Proving Temple's hypothesis for ¹Σg⁺, ³Σu⁺ and ¹Σu⁺ in Ne₂¹⁸⁺ at R = 0.5 bohr

Two electrons move in the continuum around fixed nuclei: Ne(1) and Ne(2) are a distance R apart, where R = 0.5. In atomic units Ĥ = h₁ + h₂ + 1/r₁₂, with h = −∇²/2 − 10/r_Ne(1) − 10/r_Ne(2). Energies omit the nuclear repulsion, 100/0.5 = 200. The point group is D∞h, of whose rotations about the z axis only multiples of 45° are used to sort the states. In each of the sectors ¹Σg⁺ (totally symmetric), ³Σu⁺ (transforming like z) and ¹Σu⁺, the levels are E₀ ≤ E₁ ≤ …, with each multiplet counted once. How much repulsion must a bound on E₁ keep for Temple's inequality to bound E₀?

Bounds are rounded outwards (lower ones and ρ down, upper ones up). Gaps and widths come from the printed numbers, and the gaps are rounded up.

For a normalized ψ of K symmetrized correlated Gaussians, λ = ⟨Ĥ⟩ is an upper bound and r = (Ĥ − λ)ψ is the residual. If λ < ρ ≤ E₁, then (Ĥ − E₀)(Ĥ − ρ) ≥ 0, which gives Temple's E₀ ≥ λ − ‖r‖²/(ρ − λ). Even with half its kinetic energy, h is certified to stay above −132. So with T the electrons' kinetic energy and any s > 0, Ĥ + c ≥ (T + s)/2 for c = 264 + s/2. Dividing the product by Ĥ + c discounts the residual's short wavelengths, and gives the weighted bound E₀ ≥ λ − μ(ρ + c)/(ρ − λ) for a certified μ ≥ 2⟨r|(T + s)⁻¹|r⟩. Both norms are rounded up far enough to cover the rounding of λ.

The states of h below −17.8 are counted by the eigenvalues above 1 of its Birman–Schwinger kernel. Expanding that in 1300 Sturmians, with a bound on the rest, shows that eigenvalue number 12 is at most 0.958, so there are only 11: 3×σg + 2×σu + πu + πg + δg. Gaussian orbitals |i⟩ approximate those, and πu + 2×σg + πg + 2×σu more, marked °, allow for correlation. Bounds on their residuals prove h ≥ Σ eᵢ|i⟩⟨i| − 17.8(1 − P), where P projects on all 19. These are the main ones used below, with their radius about the centre of charge and their e:

orbital | √⟨r²⟩ | e
1σg | 0.282 | −72.448
1σu | 0.302 | −67.736
2σg | 0.388 | −30.603
3σg | 0.62 | −26.552
2σu | 0.68 | −23.609
4σg° | 0.50 | −13.386
3σu° | 0.48 | −7.904
4σu° | 0.47 | −5.393

Without repulsion a configuration has its bare energy, the sum of its e. A state with an electron outside P is only known to lie above −72.448 − 17.8 = −90.248, a ceiling on every bound from these orbitals. Bazley's projection restores part of the repulsion: by Cauchy–Schwarz, 1/r₁₂ is at least the operator that is (Q r₁₂ Q)⁻¹ on a set Q of configurations and 0 elsewhere, so that replacement lowers every level. A bound is set either by an eigenvalue of the matrix inside Q or by something left outside. Q starts from the lowest two configurations. Each later step adds the lowest one outside if that holds the bound down, and otherwise the one that gains most at that step. The first few give a certificate: with their bare energies D on a diagonal and a rounded matrix M ≥ Q r₁₂ Q, completing squares in D + M⁻¹ − x leaves as many negative ones as there are eigenvalues below x. That is done with the exact M⁻¹ and shown rounded, without terms under 0.0005, and rounding M and x can leave it a little below the table's row for the same configurations. The conclusions use each table's last row, and not these short certificates. Each table also shows how far below λ the two bounds on E₀ fall with that ρ, rounded up.

¹Σg⁺ has 5·6/2 (σg⊗σg) + 4·5/2 (σu⊗σu) + 2·3/2 (πu⊗πu) + 2·3/2 (πg⊗πg) + 1·2/2 (δg⊗δg) = 32 configurations. With K = 128 (16 s), λ = −141.213723, ‖r‖² = 50.6, s = 50, c = 289 and μ = 2.73×10⁻⁵.

added to Q | its bare energy | ρ set by | ρ | ρ − λ | Temple gap | weighted gap
nothing |  | (1σu)² | −135.48 | 5.733723 | 8.83 | 0.000731
(1σg)² | −72.448 − 72.448 = −144.896 | (1σu)² | −135.48 | 5.733723 | 8.83 | 0.000731
(1σu)² | −67.736 − 67.736 = −135.472 | Q's matrix | −132.09 | 9.123723 | 5.55 | 0.000470
1σg 2σg | −72.448 − 30.603 = −103.051 | Q's matrix | −131.94 | 9.273723 | 5.46 | 0.000463
1σg 4σg° | −72.448 − 13.386 = −85.834 | Q's matrix | −131.86 | 9.353723 | 5.41 | 0.000459
1σu 2σu | −67.736 − 23.609 = −91.345 | Q's matrix | −131.79 | 9.423723 | 5.37 | 0.000456
1σu 4σu° | −67.736 − 5.393 = −73.129 | Q's matrix | −131.68 | 9.533723 | 5.31 | 0.000451
all 32 |  | Q's matrix | −131.37 | 9.843723 | 5.15 | 0.000438

Dropping the repulsion already gives ρ > λ. For the first three, with x = −131.948:

rows of M | rows of M⁻¹, to four decimals | diagonal of D + M⁻¹ − x
0.357  −0.149  0.024 | 3.3600  1.3546  0.0964 | −9.5880
−0.149  0.376  −0.090 | 1.3546  3.3466  0.6278 | −0.1774
0.024  −0.090  0.428 | 0.0964  0.6278  2.4630 | 31.3600

The quadratic form is about 31.360(v₃ + 0.003v₁ + 0.020v₂)² − 9.588(v₁ − 0.141v₂)² + 0.0009v₂². Outside Q nothing is below 1σg 3σg at −99.000, so E₁ ≥ −131.948, against the table's −131.94.

³Σu⁺ has 5·4 (σg⊗σu) + 2·2 (πu⊗πg) = 24 configurations. With K = 128 (17 s), λ = −138.0787490, ‖r‖² = 49.2, s = 50, c = 289 and μ = 9.50×10⁻⁶.

added to Q | its bare energy | ρ set by | ρ | ρ − λ | Temple gap | weighted gap
nothing |  | 1σu 2σg | −98.34 | 39.7387490 | 1.24 | 0.0000456
1σg 1σu | −72.448 − 67.736 = −140.184 | 1σu 2σg | −98.34 | 39.7387490 | 1.24 | 0.0000456
1σu 2σg | −67.736 − 30.603 = −98.339 | Q's matrix | −96.19 | 41.8887490 | 1.18 | 0.0000438
1σu 4σg° | −67.736 − 13.386 = −81.122 | Q's matrix | −96.11 | 41.9687490 | 1.18 | 0.0000437
1σg 3σu° | −72.448 − 7.904 = −80.352 | Q's matrix | −96.07 | 42.0087490 | 1.18 | 0.0000437
2σg 3σu° | −30.603 − 7.904 = −38.507 | 1σg 2σu | −96.06 | 42.0187490 | 1.18 | 0.0000437
1σg 2σu | −72.448 − 23.609 = −96.057 | Q's matrix | −96.02 | 42.0587490 | 1.17 | 0.0000436
all 24 |  | Q's matrix | −95.91 | 42.1687490 | 1.17 | 0.0000436

Dropping the repulsion already gives ρ > λ. For the first three, with x = −96.116:

rows of M | rows of M⁻¹, to four decimals | diagonal of D + M⁻¹ − x
0.515  −0.076  −0.035 | 2.0080  0.3580  0.1972 | −42.0600
−0.076  0.478  −0.094 | 0.3580  2.2319  0.4219 | 0.0089
−0.035  −0.094  0.527 | 0.1972  0.4219  1.9859 | 16.9799

The quadratic form is about −42.060(v₁ − 0.009v₂ − 0.005v₃)² + 16.981(v₃ + 0.025v₂)² + 0.0014v₂². Outside Q nothing is below 1σg 2σu at −96.057, so E₁ ≥ −96.116, against the table's −96.11.

¹Σu⁺ has 5·4 (σg⊗σu) + 2·2 (πu⊗πg) = 24 configurations. With K = 128 (16 s), λ = −134.0526772, ‖r‖² = 50.0, s = 50, c = 289 and μ = 1.80×10⁻⁵.

added to Q | its bare energy | ρ set by | ρ | ρ − λ | Temple gap | weighted gap
nothing |  | 1σu 2σg | −98.34 | 35.7126772 | 1.41 | 0.0000961
1σg 1σu | −72.448 − 67.736 = −140.184 | 1σu 2σg | −98.34 | 35.7126772 | 1.41 | 0.0000961
1σu 2σg | −67.736 − 30.603 = −98.339 | 1σg 2σu | −96.06 | 37.9926772 | 1.32 | 0.0000915
1σg 2σu | −72.448 − 23.609 = −96.057 | Q's matrix | −95.88 | 38.1726772 | 1.31 | 0.0000911
1σu 4σg° | −67.736 − 13.386 = −81.122 | Q's matrix | −95.70 | 38.3526772 | 1.31 | 0.0000908
1σg 3σu° | −72.448 − 7.904 = −80.352 | Q's matrix | −95.58 | 38.4726772 | 1.30 | 0.0000905
1σg 4σu° | −72.448 − 5.393 = −77.841 | Q's matrix | −95.48 | 38.5726772 | 1.30 | 0.0000904
all 24 |  | Q's matrix | −95.38 | 38.6726772 | 1.30 | 0.0000902

Dropping the repulsion already gives ρ > λ. For the first three, with x = −95.883:

rows of M | rows of M⁻¹, to four decimals | diagonal of D + M⁻¹ − x
0.219  −0.051  0.045 | 4.7506  0.5471  −0.2774 | −39.5504
−0.051  0.420  −0.045 | 0.5471  2.4609  0.1263 | 0.0049
0.045  −0.045  0.682 | −0.2774  0.1263  1.4929 | 1.3189

The quadratic form is about −39.550(v₁ − 0.014v₂ + 0.007v₃)² + 1.321(v₃ + 0.093v₂)² + 0.0011v₂². Outside Q nothing is below 1σu 3σg at −94.288, so E₁ ≥ −95.883, against the table's −95.88.

Below, E₀ is enclosed by λ and the smallest gap. Separate Ritz calculations bound E₁ from above. The width of E₀'s enclosure is given relative to the ionization energy (the ion's ground energy, from a separate trial function, less this level's upper bound: −72.442 + 141.213 = 68.771 for ¹Σg⁺, −72.442 + 138.078 = 65.636 for ³Σu⁺, −72.442 + 134.052 = 61.610 for ¹Σu⁺).

sector | leading configurations of E₀ → E₁ (uncertified) | E₀ | width | E₁ | E₁ − E₀
¹Σg⁺ | (1σg)² (96%) → (1σu)² (95%) | [−141.214161, −141.213723] | 0.00064% | [−131.37, −130.844] | [9.843, 10.371]
³Σu⁺ | 1σg 1σu (over 99%) → 1σu 2σg (99%) | [−138.0787926, −138.0787490] | 0.000066% | [−95.91, −95.799] | [42.168, 42.280]
¹Σu⁺ | 1σg 1σu (over 99%) → 1σu 2σg (over 99%) | [−134.0527674, −134.0526772] | 0.00015% | [−95.38, −95.047] | [38.672, 39.006]

The second Ritz value of ψ's Gaussians, −95.491 in ³Σu⁺ and −94.513 in ¹Σu⁺, is above E₁ and would be a false ρ. The lowest triplet is ³Σu⁺, as the same methods give ³Πu ≥ −102.348, ³Σg⁺ ≥ −100.530, ³Πg ≥ −97.633 and at least −90.248 in every other sector.